A Delsarte–Yudin test of the cross-polytope in 11 dimensions as a ground state of exp(−r²) on S¹⁰

N = 22 classical particles lie on the unit sphere in ℝ¹¹, and r is the chord between two. The energy E sums exp(−r²) over all 231 pairs, and E₀ is its minimum. The candidate is the vectors in ℝ¹¹ with 1 entry ±1 and any others 0, normalized.

Bounds are rounded outwards (lower ones down, upper ones up).

A vector that shares j nonzero positions with a given one, i of them with the opposite sign, can be chosen in C(1, j) C(j, i) C(10, 1 − j) 2^(1 − j) ways, and the inner product is j − 2i.

With t = x·y = 1 − r²/2, a pair has f(t) = exp(2t − 2). The zonal polynomials of S¹⁰ are P₁ = t, P₂ = (11t² − 1)/10, P₃ = (13t³ − 3t)/10, P₄ = (65t⁴ − 26t² + 1)/40, … Decimals are calculated from unrounded values, and then rounded.
t | partners n | f | P₂ | P₃ | P₄
−1 | 1 | 0.018315639 | 1 | −1 | 1
0 | 20 | 0.13533528 | −1/10 | 0 | 1/40
So E/N = ½ Σ n f = 1.362511. The candidate's structure factors S_k = 1 + Σ n P_k are S₁ = 0, S₂ = 0, S₃ = 0, S₄ = 5/2, so it's a 3-design. Any configuration's S_k are sums of squares, and for h = Σ c_k P_k,
2E/N = 22c₀ − h(1) + Σ n (f − h) + Σ_(k≥1) c_k S_k.
A bound needs h ≤ f and c₁, c₂, … ≥ 0.

Equality needs h to touch f at each of the candidate's values of t, tangentially except at −1. That takes degree 2, which the design's strength covers. The divided differences of f at −1, 0, 0 are
order 0: 0.018315639, 0.13533528, 0.13533528
order 1: 0.11701964, 0.27067057
order 2: 0.15365092
Newton's products expand as
t + 1 = 1 + P₁
(t + 1)t = 1/11 + P₁ + (10/11) P₂
So h = 0.14930355 + 0.27067057 P₁ + 0.13968266 P₂. The slack f − h = (t + 1)t² f⁽³⁾(ξ)/6 is nonnegative, like every derivative of f.

Hence E₀/N ≥ (22c₀ − h(1))/2 ≈ (22 × 0.14930355 − 0.5596568)/2. Both slack sums vanish exactly on the candidate, so it is a ground state, and 1.362510 ≤ E₀/N ≤ 1.362511. Newton's products have no negative coefficient on P₁, P₂, …, so the proof works for every f with nonnegative derivatives: the candidate is universally optimal in Cohn and Kumar's sense.

Lower degrees give 1.291 (degree 1, contacts at −0.048).